Which orbitals give the best lower bound from a few operators: one C–C σ bond of bicyclo[1.1.1]pentane with its C2–C5 bond stretched to 1.70 Å

Bicyclo[1.1.1]pentane (C₅H₈, SMILES C1C2CC1C2, with its heavy atoms numbered from the left), with its C2–C5 bond stretched from 1.54 to 1.70 Å. We keep 2 electrons in 2 atom-centred combinations of RHF/6-31G orbitals, and freeze the other 36. They are 1 = sp(C2→C5), 2 = sp(C5→C2).

Let a_p and b_p remove an up and a down electron from orbital p, and E_pq = a_p†a_q + b_p†b_q. Then H = Σ h_pq E_pq + ½ Σ (pq|rs) (E_pq E_rs − δ_qr E_ps) is defined by these rounded integrals, with h_pq = h_qp and (pq|rs) = (qp|rs) = (rs|pq). Any others are set to zero. That can drop small repulsion integrals. With that and the rounding, this H is only a model of the active space. Energies are in millihartree.
h11 = −843, h22 = −849, h12 = −311
(11|11) = 735, (11|22) = 418, (22|22) = 717
(12|12) = 12
(11|12) = 6, (22|12) = 6

E₀ is the lowest energy of this finite-basis H for N↑ = 1 up and N↓ = 1 down electrons. Write u_p = a_p†a_p and d_p = b_p†b_p for the occupations. ⟨H⟩ is linear in the moments, the expectation values of normal-ordered products, which make up the reduced density matrices (RDMs). As H is real, we can take the state to be real, so that a product and its adjoint have the same moment. We also average every state over exchanging up and down, so that ⟨d1⟩ = ⟨u1⟩ and so on. Minimizing ⟨H⟩ over all values of the moments that meet a chosen set of necessary conditions is a semidefinite program, and gives a lower bound (the variational 2-RDM method, or bootstrap).

The N-representability conditions that we impose are:
- Sum rules: ⟨(N↑ − 1)X⟩ = ⟨(N↓ − 1)X⟩ = 0, where X is 1, a_p†a_q or b_p†b_q.
- Box bounds: a product of occupations has a moment between 0 and 1, and any other moment is within ±0.5.
- ⟨A†A⟩ ≥ 0 for each single operator A that is a product of one or two creators or annihilators.
- The square O†O has ⟨O†O⟩ ≥ 0 for every real combination O of the operators in a chosen basis, so that their moment matrix ⟨A†B⟩ is positive semidefinite. It has a block for each way of changing N↑ and N↓, up to exchanging them: a†a (with b†b and 1), a†b, aa, ba, a†a†, a†b†, a and a†. Complete blocks give the P (pair), Q (hole pair) and G (particle–hole) conditions. With only two electrons, P alone would already be exact.

This H is small enough to diagonalize, so we do that first. To make a trial state, we take the main kets of the exact lowest state, and optimize and round their amplitudes. This trial state, which we don't normalize, gives an upper bound. In its kets, pq creates the singlet pair a_p†b_q† + a_q†b_p†, and pp creates a_p†b_p†.
ψ = 20|12⟩ + 16|22⟩ + 15|11⟩
Its energy is U ≈ −1737.198, and its correlation energy, counted from the determinant of its most occupied natural orbitals, is 19.1. The orbitals hold 0.98 and 1.02 electrons. By the gap we mean U minus the lower bound, and by a gain or loss a rise or fall of the lower bound. We also solve with complete blocks beforehand, and use that bound and E₀ to judge our progress and decide when to stop.

We start with an empty basis. The bound is then −1908.0.

A complete block is the same condition in any orbitals, but a few operators are not, and nor are the box bounds. We add up to 8 operators in these orbitals, and then start again in localized orbitals that span the same space. To set that budget, we made a first run in each set of orbitals, not shown here. Each could go past 8 operators while its gap was still large, but had to stop once it had 20 or more. They added 4 and 7 respectively. We took the smallest number, but at least 8. At each step we look for single operators or small groups that would rule out the current minimizer, and shortlist them, mainly by cheap estimates that use ψ. We try each candidate by solving again, and keep the one that raises the bound most per operator. Those that we show or work through are picked afterwards: the winner, and a sample that favours large gains and violations. Choices are made before rounding, and ties or very near ties are broken arbitrarily. Gains, losses and computed bounds follow from the rounded gaps, so a very small gain or loss shows as zero. Moments, matrix entries, weights and other diagnostics are each rounded from unrounded values, so they can disagree in the last digits, or show as zero when small. Numbers are computed in floating point unless they are called proved. Proved bounds are rounded outwards, and the windows between them come from the printed numbers, as do percentages. By the minimizer we mean the optimal moments, taken near their analytic centre if they aren't unique.

The dual solution is a certificate: it writes ⟨H⟩ as the bound plus nonnegative terms, such as weighted squares. A term's slack is its value in ψ, so the slacks add up to the gap and show where the bound, or ψ, falls short. In a tight certificate, an operator's square can therefore have a large weight only if the operator nearly annihilates ψ. A certificate's split into squares isn't unique, so squares that we quote in different places can come from different splits.

Step 1. The gap is 170.8. We try 22 candidates, and show 12.
Terms with most slack, taking at most one from each block: 1220(0.5 − ⟨a1†a2⟩) has 20; 24(0.5 + ⟨a1†b2†b1a2⟩) has 19; 24(0.5 + ⟨a1†b1†b2a2⟩) has 16.
(a) The minimizer has ⟨a1†b1†b2a2⟩ = −0.5 (0.19 in ψ; coefficient 24 in ⟨H⟩, counting every term with this moment), ⟨u1⟩ = 0.5, ⟨u2⟩ = 0.5, ⟨u1u2⟩ = 0 and ⟨a1†a2⟩ = 0.5. For O = a2†a1 + b1†b2 − 0.7,
⟨O†O⟩ = [⟨u1⟩ − ⟨u1u2⟩] + [⟨u2⟩ − ⟨u1u2⟩] + 0.49 + 2⟨a1†b1†b2a2⟩ − 2.8⟨a1†a2⟩ = 0.50 + 0.50 + 0.49 − 1.00 − 1.40 = −0.91, against 0.51 in ψ.
Adding the constant, a2†a1 and b1†b2 would constrain ⟨a1†a2⟩ and ⟨a1†b1†b2a2⟩, whose box-bound terms have slack 20 + 16 = 36. They gain 12.0. The new minimizer satisfies this square mainly by moving ⟨a1†b1†b2a2⟩ from −0.5 to 0.
(b) The minimizer has ⟨u1d1⟩ = 0, ⟨u1d2⟩ = 0.5 and ⟨d1a1†a2⟩ = 0.25. For O = a1†b2 − a2†b1 − 0.4 a1†b1,
⟨O†O⟩ = [⟨u2⟩ − ⟨u1d2⟩] + [⟨u1⟩ − ⟨u1d2⟩] + 0.16[⟨u1⟩ − ⟨u1d1⟩] + 2⟨a1†b1†b2a2⟩ − 0.8[⟨a1†a2⟩ − ⟨d1a1†a2⟩] − 0.8⟨d1a1†a2⟩ = 0.00 + 0.00 + 0.08 − 1.00 − 0.20 − 0.20 = −1.32, against 0.41 in ψ.
Adding a1†b1, a1†b2 and a2†b1 would constrain ⟨a1†a2⟩ and ⟨a1†b1†b2a2⟩, whose box-bound terms have slack 20 + 16 = 36. They gain 151.2.
(c) The minimizer has ⟨u2d2⟩ = 0. For O = a1†b1† + a2†b2†,
⟨O†O⟩ = [1 − 2⟨u1⟩ + ⟨u1d1⟩] + [1 − 2⟨u2⟩ + ⟨u2d2⟩] + 2⟨a1†b1†b2a2⟩ = 0.00 + 0.00 − 1.00 = −1.00, against 0.75 in ψ.
Adding a1†b1† and a2†b2† would constrain ⟨a1†b1†b2a2⟩, whose box-bound term has slack 16. They gain 12.0. The new minimizer satisfies this square mainly by moving ⟨a1†b1†b2a2⟩ from −0.5 to 0.
Gains from other candidates: a1†b1 and a1†b2 → 0.0; a1†b2, a2†b1 and a2†b2 → 151.2; b1a1, b2a1 and b2a2 → 151.2; b1a1 and b1a2 → 0.0; b1a1, b1a2 and b2a2 → 151.2; b1a1 and b2a2 → 12.0; a1†b1†, a1†b2† and a2†b2† → 151.2; a1†b1†, a2†b1† and a2†b2† → 151.2; a1†b2† and a2†b2† → 0.0.
We keep a1†b1, a1†b2 and a2†b1. The operator a1†b1 − a1†b2 takes an electron from the antibonding combination of sp(C2→C5) and sp(C5→C2), φ1 − φ2 (where φ_p is orbital p), which holds only 0.016 down electrons. So its square averages to only 0.012 in ψ, against 0.31 for a1†b1 alone. The new certificate has a1†b1 in the square of a1†b1 − 0.65 a1†b2 + 0.65 a2†b1, with weight 941, and its cross terms with a1†b1 supply all of the coefficient −1244 of ⟨a1†a2⟩ in ⟨H⟩.

In tables, O combines the new operators, and perhaps some already in the basis, so that its square has a negative average at the minimizer.

Step 2. The gap is 19.55. We try 13 candidates, and show 6.
Terms with most slack: 24(0.5 + ⟨a1†b2†b1a2⟩) has 19.
The off-diagonal moments that lower the minimizer's energy most, relative to ψ, are ⟨a1†b2†b1a2⟩ = −0.5 (0.31 in ψ; coefficient 24 in ⟨H⟩).
add | O | ⟨O†O⟩ | in ψ | gain
a2†a1, u2, b2†b1 | a2†a1 + 0.9 b2†b1 − 0.8 u2 | −0.81 | 0.64 | 14.88
a2†b2 | a1†b1 − a2†b2 − 0.8 a1†b2 | −1.0 | 0.58 | 19.50
b2a1, b1a2 | b2a1 + b1a2 | −0.37 | 1.2 | 4.46
b2a1, b1a2, b2a2 | b2a1 + b1a2 − 0.8 b2a2 | −1.0 | 0.58 | 19.50
a1†b1†, a1†b2†, a2†b1† | a1†b2† + a2†b1† + 0.8 a1†b1† | −1.0 | 0.58 | 19.50
a1†b2†, a2†b1† | a1†b2† + a2†b1† | −0.37 | 1.2 | 4.46
We keep a2†b2, which flips the spin in sp(C5→C2). The operator a2†b2 + a1†b2 puts an electron into the bonding combination of sp(C5→C2) and sp(C2→C5), φ2 + φ1, which already holds 0.98 up electrons. So its square averages to only 0.012 in ψ, against 0.31 for a2†b2 alone. The new certificate has a2†b2 in the square of a2†b2 + 0.66 a1†b2 − 0.66 a2†b1 − 0.03 a1†b1, with weight 463, and its cross terms with a2†b2 supply −610 of the coefficient −1244 of ⟨a1†a2⟩ in ⟨H⟩.

With 4 operators added, the bound is −1737.251 and the gap is 0.053. We stop here, because little is left to gain in this way.

For a proof in whole numbers, we take the conditions that we chose, and leave out operators or split blocks wherever that loses little. We then search for whole numbers near their sum-of-squares certificate for 10⟨H⟩, by lattice reduction and simulated annealing. Each Gram matrix Z below is given by its lower triangle. It is positive semidefinite, since in Gaussian elimination every pivot is positive, and so Σ Z_AB ⟨A†B⟩ ≥ 0.

a2†b1: 7863
a1†b2: −120 7563
a2†b2: −3044 3075 4641
a1†b1: 3056 −3025 −120 4625
Pivots: 7863, 7561, 2250, 1.6

Sum rules: (N↑ − 1)(−17373 − 4155 u1 + 11975 d1 + 302 b1†b2 + 11811 d2)
Subtract the averages of all these from 10⟨H⟩. For example, these coefficients of 10⟨H⟩ split as follows:
⟨a1†a2⟩: −12440 = −12138 (a†b) − 302 (sum rules)
⟨u2⟩: −16980 = 12204 (a†b) − 29184 (sum rules)
⟨d1a1†a2⟩: 240 = −62 (a†b) + 302 (sum rules)
⟨a1†b2†b1a2⟩: 240 = 240 (a†b)
⟨a1†b1†b2a2⟩: 240 = 240 (a†b)
⟨d2a1†a2⟩: 240 = −62 (a†b) + 302 (sum rules)
The remainder is −17373 + 12275⟨u1u2⟩, which by the box bounds is at least −17373.
So E₀ ≥ −17373/10. The computed bound was −1737.251, so this shorter proof gives up 0.049.

With the trial state, we have proved −1737.300 ≤ E₀ ≤ −1737.198, a window of 0.102, or 0.53% of ψ's correlation energy. Our earlier diagonalization gave E₀ ≈ −1737.251, so the lower bound is off by 0.049 and the upper by 0.053.

Now take localized orbitals. In terms of the first set of orbitals χ, they are:
1 = σ(C2–C5) ≈ 0.70χ1 + 0.71χ2
2 = σ*(C2–C5) ≈ 0.71χ1 − 0.70χ2
The integrals are rounded afresh, so E₀ may change a little:
h11 = −1156, h22 = −535, h12 = −2
(11|11) = 595, (11|22) = 560, (22|22) = 572
(12|12) = 154
(11|12) = 2, (22|12) = 7

As before, we first diagonalize H, solve with complete blocks, and make a trial state:
ψ = 50|11⟩ − 6|22⟩
Its energy is U ≈ −1736.131, and its correlation energy, counted from its first ket, is 19.1. The orbitals hold 1.97 and 0.03 electrons.

With the same starting basis, the bound is −2035.0.

Step 1. The gap is 298.9. We try 22 candidates, and show 10.
Terms with most slack: 308(0.5 + ⟨a1†b2†b1a2⟩) has 154; 308(0.5 + ⟨a1†b1†b2a2⟩) has 118.
(a) The minimizer has ⟨a1†a2⟩ = −0.25 (0.00 in ψ; coefficient −8 in ⟨H⟩), ⟨d1a1†a2⟩ = 0.25 (0.00 in ψ; coefficient 8 in ⟨H⟩), ⟨a1†b2†b1a2⟩ = −0.5 (0.00 in ψ; coefficient 308 in ⟨H⟩), ⟨u1⟩ = 1, ⟨u2⟩ = 0, ⟨u1d1⟩ = 1 and ⟨u1d2⟩ = 0. For O = a1†b1† − a1†b2† − a2†b1†,
⟨O†O⟩ = [1 − 2⟨u1⟩ + ⟨u1d1⟩] + 2[1 − ⟨u1⟩ − ⟨u2⟩ + ⟨u1d2⟩] − 4[⟨d1a1†a2⟩ − ⟨a1†a2⟩] + 2⟨a1†b2†b1a2⟩ = 0.00 + 0.00 − 2.00 − 1.00 = −3.00, against 0.01 in ψ.
Adding a1†b1†, a1†b2† and a2†b1† would constrain ⟨a1†b2†b1a2⟩, whose box-bound term has slack 154. They gain 164.0.
(b) The minimizer has ⟨u1u2⟩ = 0. For O = a1†a2 + b1†b2,
⟨O†O⟩ = 2[⟨u2⟩ − ⟨u1u2⟩] + 2⟨a1†b2†b1a2⟩ = 0.00 − 1.00 = −1.00, against 0.03 in ψ.
Adding a1†a2 and b1†b2 would constrain ⟨a1†b2†b1a2⟩, whose box-bound term has slack 154. They gain 154.0.
(c) For O = b2a1 + b1a2,
⟨O†O⟩ = 2⟨u1d2⟩ + 2⟨a1†b2†b1a2⟩ = 0.00 − 1.00 = −1.00, against 0 in ψ.
Adding b2a1 and b1a2 would constrain ⟨a1†b2†b1a2⟩, whose box-bound term has slack 154. They gain 154.0.
Gains from other candidates: u2 and b1†b2 → 10.0; a1†b1, a1†b2 and a2†b2 → 164.0; a1†b1 and a2†b2 → 154.0; a1†b2 and a2†b2 → 10.0; b2a1 and b2a2 → 10.0; a1†b1† and a2†b2† → 134.9; a1†b2† and a2†b1† → 154.0.
We keep a1†a2 and b1†b2. Since a1†a2 takes an electron from the nearly empty σ*(C2–C5), it nearly annihilates ψ, and its square averages to only 0.014 there. The new certificate has a1†a2 in the square of a1†a2 + 0.83 b1†b2, with weight 185, and its cross terms with a1†a2 supply all of the coefficient 308 of ⟨a1†b2†b1a2⟩ in ⟨H⟩.

Step 2. The gap is 144.9. We try 22 candidates, and show 7.
Terms with most slack: 308(0.5 + ⟨a1†b1†b2a2⟩) has 118.
Off the diagonal, the energy is lowered most by ⟨a1†b1†b2a2⟩ = −0.5 (−0.12 in ψ; coefficient 308 in ⟨H⟩) and ⟨d2a1†a2⟩ = −0.5 (0.00 in ψ; coefficient 28 in ⟨H⟩).
add | O | ⟨O†O⟩ | in ψ | gain
a2†a1 | b1†b2 + 0.4 a2†a1 | −0.24 | 0.077 | 133.8
u2 | u2 + b1†b2 | −1.0 | 0.03 | 10.0
b2†b1 | a1†a2 + 0.4 b2†b1 | −0.24 | 0.077 | 133.8
a1†b1, a2†b1 | a1†b1 + 0.2 a2†b1 | −0.060 | 0.039 | 0.0
a1†b2, a2†b1 | a1†b2 − 0.4 a2†b1 | −0.24 | 0.077 | 128.7
b1a1, b2a2 | b2a2 + 0.4 b1a1 | −0.24 | 0.077 | 128.7
a1†b1†, a2†b2† | a1†b1† + 0.4 a2†b2† | −0.24 | 0.077 | 128.7
We keep a2†a1, which moves an electron from σ(C2–C5) to σ*(C2–C5). To see why b1†b2 and a2†a1 go together, note that b1†b2|22⟩ = a2†a1|11⟩. These kets have amplitudes −6 and 50 in ψ, so they cancel in b1†b2 + 0.12 a2†a1. Its square averages to 0 in ψ, against 0.014 for b1†b2 alone. The new certificate has a2†a1 in the square of b1†b2 + 0.13 a1†a2 + 0.13 a2†a1, with weight 1172, and its cross terms with a2†a1 supply all of the coefficient 308 of ⟨a1†b1†b2a2⟩ in ⟨H⟩.

Step 3. The gap is 11.10. We try 22 candidates, and show 11.
Terms with most slack: 20(0.5 + ⟨d2a1†a2⟩) has 10.0.
(a) The minimizer has ⟨d2a1†a2⟩ = −0.5 (0.00 in ψ; coefficient 28 in ⟨H⟩), ⟨u2⟩ = 0.02 and ⟨u1u2⟩ = 0. For O = a1†a2 + d2,
⟨O†O⟩ = [⟨u2⟩ − ⟨u1u2⟩] + ⟨u2⟩ + 2⟨d2a1†a2⟩ = 0.02 + 0.02 − 1.00 = −0.96, against 0.03 in ψ.
Adding d2 would constrain ⟨d2a1†a2⟩, whose box-bound term has slack 10.0. It gains 9.97.
(b) The minimizer has ⟨u1d1⟩ = 0.965 (0.986 in ψ). For A = a1†b1† and B = a2†b2†,
⟨A†A⟩ = 1 − 2⟨u1⟩ + ⟨u1d1⟩ = 0
⟨A†B⟩ = ⟨a1†b1†b2a2⟩ = −0.13, ⟨B†B⟩ = 1 − 2⟨u2⟩ + ⟨u2d2⟩ = 0.97
So O = A + 0.1B has ⟨O†O⟩ = −0.016, against 0.0004 in ψ.
Adding a1†b1† and a2†b2† gains 0.76.
Gains from other candidates: u2 → 9.65; a1†b1, a1†b2 and a2†b2 → 9.98; a1†b2 and a2†b1 → 0.76; a1†b2 and a2†b2 → 9.96; a2†b1 and a2†b2 → 0.00; b1a1 and b2a1 → 0.00; b2a1 and b2a2 → 9.96; a1†b1†, a1†b2† and a2†b1† → 9.98; a2†b1† and a2†b2† → 0.00.
We keep d2, which counts the down electrons in σ*(C2–C5).

Step 4. The gap is 1.126. We try 12 candidates, and show 4.
Terms with most slack: the square of b1†b2 + 0.13 a1†a2 + 0.13 a2†a1 + 0.03 d2 with weight 1171 has 0.46; 12⟨u2d2⟩ has 0.17; the square of a1†b2 with weight 12 has 0.17.
(a) The minimizer has ⟨u1d2⟩ = 0.017 (0.000 in ψ), ⟨u1⟩ = 0.98, ⟨u2⟩ = 0.017 and ⟨a1†b1†b2a2⟩ = −0.13. For O = a1†b2 − 0.1 a2†b1,
⟨O†O⟩ = [⟨u2⟩ − ⟨u1d2⟩] + 0.01[⟨u1⟩ − ⟨u1d2⟩] + 0.2⟨a1†b1†b2a2⟩ = 0.0000 + 0.0096 − 0.0260 = −0.0164, against 0.0004 in ψ.
Adding a1†b2 and a2†b1 gains 0.769.
(b) The minimizer has ⟨u1d1⟩ = 0.965 (0.986 in ψ). For A = a1†b1† and B = a2†b2†,
⟨A†A⟩ = 1 − 2⟨u1⟩ + ⟨u1d1⟩ = 0
⟨A†B⟩ = ⟨a1†b1†b2a2⟩ = −0.13, ⟨B†B⟩ = 1 − 2⟨u2⟩ + ⟨u2d2⟩ = 0.97
So O = A + 0.1B has ⟨O†O⟩ = −0.016, against 0.0004 in ψ.
Adding a1†b1† and a2†b2† gains 0.769.
(c) The minimizer has ⟨a1†b1†b2a2⟩ = −0.129 (−0.118 in ψ; coefficient 308 in ⟨H⟩), ⟨a1†b2†b1a2⟩ = −0.0022 (0.0000 in ψ; coefficient 308 in ⟨H⟩), ⟨u2⟩ = 0.0173 and ⟨u1u2⟩ = 0. For O = a1†a2 + b1†b2 + 0.13 a2†a1 + 0.13 b2†b1,
⟨O†O⟩ = 2[⟨u2⟩ − ⟨u1u2⟩] + 0.0338[⟨u1⟩ − ⟨u1u2⟩] + 2.0338⟨a1†b2†b1a2⟩ + 0.52⟨a1†b1†b2a2⟩ = 0.0346 + 0.0331 − 0.0045 − 0.0671 = −0.0039, against 0.00020 in ψ.
Adding b2†b1 gains 0.277.
Gains from other candidates: b1a1 and b2a2 → 0.769.
We keep a1†b2 and a2†b1. Note that a1†b2|22⟩ = −a2†b1|11⟩. These kets have amplitudes −6 and 50 in ψ, so they cancel in a1†b2 − 0.12 a2†b1. Its square averages to 0 in ψ, against 0.014 for a1†b2 alone. The new certificate has a2†b1 in the square of a1†b2 − 0.13 a2†b1, with weight 46.

Step 5. The gap is 0.357. We try 7 candidates.
Terms with most slack: the square of b1†b2 + 0.13 a1†a2 + 0.13 a2†a1 + 0.03 d2 with weight 1171 has 0.36.
As a check, we then solve for each operator not yet in block a†a, with these gains: the constant → 0.000; u1 → 0.000; u2 → 0.000; d1 → 0.000; b2†b1 → 0.253.
The same check in block a†b gives only gains that round to zero.
The best of these is also the best of our candidates. We keep b2†b1, which moves an electron from σ(C2–C5) to σ*(C2–C5). Note that a1†a2|22⟩ = b2†b1|11⟩. These kets have amplitudes −6 and 50 in ψ, so they cancel in a1†a2 + 0.12 b2†b1. Its square averages to 0 in ψ, against 0.014 for a1†a2 alone. The new certificate has b2†b1 in the square of a1†a2 + b1†b2 + 0.12 a2†a1 + 0.12 b2†b1, with weight 122.

With 7 operators added, the bound is −1736.235 and the gap is 0.104. We stop here, because little is left to gain in this way.

For a proof in whole numbers, we take the conditions that we chose, and leave out operators or split blocks wherever that loses little. We then search for whole numbers near their sum-of-squares certificate for 10⟨H⟩, by lattice reduction and simulated annealing. Each Gram matrix Z below is given by its lower triangle. It is positive semidefinite, since in Gaussian elimination every pivot is positive, and so Σ Z_AB ⟨A†B⟩ ≥ 0.

b1†b2: 10157
a1†a2: 1524 1719
a2†a1: 1290 193 164
d2: 587 26 74 42
b2†b1: 126 193 16 0 22
Pivots: 10157, 1490, 0.16, 3.4, 0.07

a1†b2: 465
a2†b1: −57 7
Pivots: 465, 0.01

Sum rules: (N↑ − 1)(−17363 − 4190 u1 + 5950 d1 + 80 b1†b2 + 5720 d2)
Subtract the averages of all these from 10⟨H⟩. For example, these coefficients of 10⟨H⟩ split as follows:
⟨u1⟩: −23120 = 186 (a†a) + 7 (a†b) − 23313 (sum rules)
⟨a1†a2⟩: −80 = −80 (sum rules)
⟨u2⟩: −10700 = 11918 (a†a) + 465 (a†b) − 23083 (sum rules)
⟨u1d1⟩: 5950 = 5950 (sum rules)
⟨d1a1†a2⟩: 80 = 80 (sum rules)
⟨a1†b2†b1a2⟩: 3080 = 3080 (a†a)
⟨a1†b1†b2a2⟩: 3080 = 2966 (a†a) + 114 (a†b)
⟨d2a1†a2⟩: 280 = 200 (a†a) + 80 (sum rules)
The remainder is −17363 + 24372⟨u1u2⟩ + 2⟨u1d2⟩, which by the box bounds is at least −17363.
So E₀ ≥ −17363/10. The computed bound was −1736.235, so this shorter proof gives up 0.065.

With the trial state, we have proved −1736.300 ≤ E₀ ≤ −1736.130, a window of 0.170, or 0.89% of ψ's correlation energy. Our earlier diagonalization gave E₀ ≈ −1736.155, so the lower bound is off by 0.145 and the upper by 0.025.

Each set of orbitals has its own trial state, and complete blocks would leave them gaps of 0.053 and 0.024. So to compare them, we give how far each gap is above that:
operators added, at most | atom-centred orbitals | localized orbitals
0 | 170.7 | 298.9
1 | 170.7 | 298.9
3 | 19.50 | 11.08
4 | 0.000 | 1.102
6 | 0.000 | 0.333
7 | 0.000 | 0.080
The search in atom-centred orbitals stopped at 4 operators, so its column can't improve beyond that.